Bottom of the lowest band, from local energies, in a rectangular lattice with plane group p2mg

A particle in the infinite continuum has H = −∇² + V, where

V = 0.2 C₁ − 0.2 C₂
C₁ = cos y
C₂ = sin x sin 2y

The coordinates are the phases bᵢ·r of the cell's reciprocal basis, so ∇² = ∂x² + 0.5∂y², with energies in units of ħ²b₁²/2m. Reciprocal vectors G = (h, j) have integer entries, and |G|² = h² + 0.5j². Bound the least energy E₀, which is measured from V's mean.

Bounds are rounded outwards (lower ones down, upper ones up). Percentages come from the printed numbers.

Term by term V ≥ −(0.2×1 + 0.2×1) = −0.4, and subdividing the cell proves V ≥ v = −0.353. To improve on E₀ ≥ −0.353, write H = (∇ + ∇S)†·(∇ + ∇S) + ε, with S real and periodic. Here ε = V + ∇²S − |∇S|² is the local energy of exp(−S). The first term is nonnegative and annihilates exp(−S), so min ε ≤ E₀ ≤ max ε (Barta).

Build S from C₁ and C₂. Each symmetrized wave C below has −∇²C = tC, so its coefficient in ∇Cᵢ·∇Cⱼ is that in CᵢCⱼ times (tᵢ + tⱼ − t)/2.

wave | t | size at most
C₁ | 0.5 | 1
C₂ | 3 | 1
C₃ = sin x sin y | 1.5 | 1
C₄ = cos 2y | 2 | 1
C₅ = cos 2x | 4 | 1
C₆ = sin x sin 3y | 5.5 | 1
C₇ = cos 4y | 8 | 1
C₈ = cos 2x cos 4y | 12 | 1

C₁² = 1/2 + (1/2) C₄, so |∇C₁|² = 1/4 − (1/4) C₄
C₁C₂ = (1/2) C₃ + (1/2) C₆, so ∇C₁·∇C₂ = (1/2) C₃ − (1/2) C₆
C₂² = 1/4 − (1/4) C₅ − (1/4) C₇ + (1/4) C₈, so |∇C₂|² = 3/4 − (1/4) C₅ + (1/4) C₇ − (3/4) C₈

For S = s₁C₁ + s₂C₂, ε has mean −0.25 s₁² − 0.75 s₂², and its terms include C₁ times 0.2 − 0.5 s₁ and C₂ times −0.2 − 3 s₂.

The coefficients 0.4 and −1/15 would make ∇²S cancel V. Tuned for a term-by-term estimate, S = 0.37 C₁ − 0.066 C₂ gives
ε = −0.037492 + 0.015 C₁ − 0.002 C₂ + 0.02442 C₃ + 0.034225 C₄ + 0.001089 C₅ − 0.02442 C₆ − 0.001089 C₇ + 0.003267 C₈.
The waves add up to at most 0.10551 in size, so E₀ ≥ −0.1431.

Tuned for the true minimum, S = 0.26 C₁ − 0.066 C₂ gives
ε = −0.020167 + 0.07 C₁ − 0.002 C₂ + 0.01716 C₃ + 0.0169 C₄ + 0.001089 C₅ − 0.01716 C₆ − 0.001089 C₇ + 0.003267 C₈.
At (π/2, π), ε ≈ −0.0787, and subdivision proves −0.0860 ≤ ε ≤ 0.071 everywhere.

Since min ε is concave in S, it can be maximized numerically, and then proved by subdivision. The listed waves join S in order of their terms' sizes in the last ε above. The shortfall is measured from the upper end of −0.04100111 ≤ E₀ ≤ −0.04100110, which Ritz's method and a Schur complement give in 476 fully symmetric functions (the ground state is positive, so it has that symmetry).

waves in S | rounded coefficients of C₁, C₂ | E₀ ≥ | relative shortfall | time
C₁ and C₂ | 0.26, −0.066 | −0.0852 | 108% | 23 ms
+ C₃, C₆ | 0.31, −0.068 | −0.0629 | 53% | 35 ms
+ C₄, C₅, C₇, C₈ | 0.37, −0.064 | −0.0455 | 11% | 60 ms
+ 8 more from the previous row's ε | 0.39, −0.065 | −0.04116 | 0.39% | 0.1 s
+ 16 more from the previous row's ε | 0.39, −0.065 | −0.0410032 | 0.0051% | 0.3 s

Add one wave to C₁ and C₂ and optimize again. C₃ with a rounded coefficient of 0.027 gives E₀ ≥ −0.0640 (removing 48% of the shortfall), C₄ with 0.024 gives −0.0712 (32%), C₅ with 0.0029 gives −0.0788 (14%), C₆ with −0.0061 gives −0.0651 (45%), C₇ with −0.0013 gives −0.0823 (6.6%) and C₈ with 0.00077 gives −0.0826 (5.9%).

Second-order perturbation theory gives −0.2²×(1/2)/0.5 − 0.2²×(1/4)/3 ≈ −0.04333, which is provably too low, by about 5.7% of |E₀|.